Temple's bound as a function of the coupling for a linear rotor in an axial field

A linear rotor has H = L² + V with V = gP and P = −cos θ, in units of its rotational constant. E₀ is its lowest energy. Enclose E₀ by explicit functions of a small g ≥ 0.

Bounds are rounded outwards (lower ones down, upper ones up). Percentage gaps come from the rounded numbers as printed.

The ground state has no node, so work among functions of θ alone. Here ∇²ψ = ψ″ + ψ′ cot θ, with weight sin θ. Put c = cos θ ∈ [−1, 1].

At g = 0, φ = 1 has energy 0 and the next level is 2. As
  P + 1 = 1 − c ≥ 0
the next level stays at or above 2 − g. Averaging over the normalized measure, ⟨cⁿ⁺²⟩/⟨cⁿ⟩ = (n + 1)/(n + 3) and odd moments vanish, so ⟨c²⟩ = 1/3 and ⟨c⁴⟩ = 1/5. Then
  ⟨P⟩ = ⟨−c⟩ = 0
  ⟨P²⟩ = ⟨c²⟩ = 1/3
so for g < 2, Temple's inequality puts E₀ between η = 0 and η − (1/3)g²/(2 − g).

The state ψ = (1 + gh)φ with h = c/2 has ⟨h⟩ = 0 and cancels the first order, leaving (H − η)ψ = g²Rφ with R = Ph = −c²/2. Here
  ⟨h²⟩ = ⟨c²/4⟩ = 1/12
  ⟨R⟩ = ⟨−c²/2⟩ = −1/6
  ⟨hR⟩ = ⟨−c³/4⟩ = 0
  ⟨R²⟩ = ⟨c⁴/4⟩ = 1/20
So the squared norm is N = 1 + g²/12, and the form of H − η is q = −g²/6. With Δ = 2 − g, Temple's inequality reads (Δq − g⁴⟨R²⟩)/(ΔN − q) ≤ E₀ − η ≤ q/N while ΔN > q, that is
  (−g²/3 + g³/6 − g⁴/20)/(2 − g + g²/3 − g³/12) ≤ E₀ − η ≤ (−g²/6)/(1 + g²/12)
Both sides start with the second-order term −g²/6.

At three couplings, the last bounds on E₀ and their gap as a share of the second-order term are
g | lower | upper | numerical (uncertified) | size of that term | gap
1/5 | −0.0066643 | −0.0066445 | −0.0066505 | 0.00667 | 0.30%
1/2 | −0.04173 | −0.04081 | −0.04105 | 0.0417 | 2.2%
1 | −0.1734 | −0.1538 | −0.1577 | 0.167 | 12%